Local energies of the spin-1 Heisenberg two-sublattice chain with single-ion anisotropy and a staggered field along z

Each cell n ∈ ℤ has spins aₙ and bₙ of length 1 (ħ = 1), and

H = Σₙ [aₙ·bₙ + bₙ·aₙ₊₁ + 0.5 [(aᶻₙ)² + (bᶻₙ)²] + 0.25 aᶻₙ − 0.25 bᶻₙ].

Bound the ground-state energy per cell, e, by Barta's inequality with Jastrow functions.

Bounds are rounded outwards (lower ones down, upper ones and ⟨H⟩ up), but values after ≈ are rounded to the nearest. Gaps come from the printed bounds.

Turning every aₙ by π about z leaves no positive off-diagonal element. The ground state is then nonnegative, so for any ψ > 0, e is an average of the local energy Hψ/ψ per cell over configurations, and at least its minimum. For spins of length s and z component m, put ψ = φ Π √binomial(2s, s + m). A step from m to m ± 1 then contributes s ∓ m in place of a square root. A pattern lists the sites in the order a₁, b₁, a₂, … and repeats. In patterns, +, 0 and − are m = 1, 0 and −1.

For φ = 1 the local energy is 3 on ++, −1.25 on +0, −4.5 on +−, −1.75 on 0+, −5.5 on −+ and −3.625 on 0+−+, and a search of all patterns finds nothing lower than −5.5.

For φ = Πₙ u^(bᶻₙ) v^((aᶻₙ)² + (bᶻₙ)²), lowering aᶻₙ and raising bᶻₙ multiplies φ by u v^(−2aᶻₙ + 2bᶻₙ + 2); lowering bᶻₙ and raising aᶻₙ₊₁, by u⁻¹ v^(−2bᶻₙ + 2aᶻₙ₊₁ + 2) (with the values before the move).

pattern | local energy | at u = 6/5, v = 9/7
++ | 3 | 3.0000
+0 | 0.75 − 2u | −1.6500
+− | −0.5 − 4uv⁻² | −3.4037
0+ | 0.25 − 2u⁻¹ | −1.4167
00 | −u⁻¹v² − uv² | −3.3612
−+ | −1.5 − 4u⁻¹v⁻² | −3.5165

Each piece of the local energy depends on at most two consecutive spins, so a configuration is a path through overlapping words, and the lowest is a cycle. The table shows a few, including the lowest from a search of them all, the pattern −+, so e ≥ −1709/486 ≈ −3.5165.

For φ = Πₙ u^(bᶻₙ) v^((aᶻₙ)² + (bᶻₙ)²) w^(aᶻₙbᶻₙ + bᶻₙaᶻₙ₊₁), lowering aᶻₙ and raising bᶻₙ multiplies φ by u v^(−2aᶻₙ + 2bᶻₙ + 2) w^(−bᶻₙ₋₁ + aᶻₙ − bᶻₙ + aᶻₙ₊₁ − 1); lowering bᶻₙ and raising aᶻₙ₊₁, by u⁻¹ v^(−2bᶻₙ + 2aᶻₙ₊₁ + 2) w^(−aᶻₙ + bᶻₙ − aᶻₙ₊₁ + bᶻₙ₊₁ − 1).

pattern | local energy | at u = 11/8, v = 12/13, w = 11/16
++ | 3 | 3.0000
+0 | 0.75 − 2uw | −1.1406
+− | −0.5 − 4uv⁻²w³ | −2.5975
0+ | 0.25 − 2u⁻¹w | −0.7500
00 | −u⁻¹v²w⁻¹ − uv²w⁻¹ | −2.6055
−+ | −1.5 − 4u⁻¹v⁻²w³ | −2.60943
++−− | 1 − u⁻¹v⁻²w⁻¹ − uv⁻²w⁻¹ | −2.5887

With words of four spins, the search finds no cycle below the pattern −+, so e ≥ −2.6095.

A matrix-product state of bond dimension 32 gives e ≤ −2.351. Each row below optimizes one factor for every product of z components of its type, but for the conserved total, whose factor affects only ⟨H⟩ and is tuned for that. Distances count places in the order above. The factors printed above were simplified, so a row of the same type can do better. A gap is the distance to −2.351 as a fraction of that bound's depth below the infinite-temperature energy of 2/3.

products | factors | e ≥ | gap | some lowest patterns | ⟨H⟩ in ψ | time without ⟨H⟩
one site | 3 | −3.434 | 36% | +−, 00, −+ | −1.307 | 0.01 s
pairs, distance ≤ 1 | 5 | −2.605 | 8.4% | +−, 00, −+ | −2.072 | 0.02 s
pairs, distance ≤ 2 | 7 | −2.605 | 8.4% | +−, 00, −+ | −2.046 | 0.02 s
pairs, distance ≤ 3 | 9 | −2.534 | 6.1% | 00, −+, ++−− | −2.179 | 0.1 s
degree ≤ 4, distance ≤ 1 | 11 | −2.538 | 6.2% | +−, 00, −+ | −2.084 | 0.04 s
degree ≤ 4, distance ≤ 2 | 27 | −2.501 | 5.0% | +−, 00, −+ | −2.024 | 0.1 s

So local energies and that state give −2.501 ≤ e ≤ −2.351. The lower bound comes from the optimized factors of the row “degree ≤ 4, distance ≤ 2”, by a separate certificate that is not printed. For comparison, locally translation-invariant density matrices on six spins give e ≥ −2.399 (1 s), a gap of 0.048, which is 3.1 times narrower than the 0.150 of local energies. Altogether, with those density matrices, −2.399 ≤ e ≤ −2.351.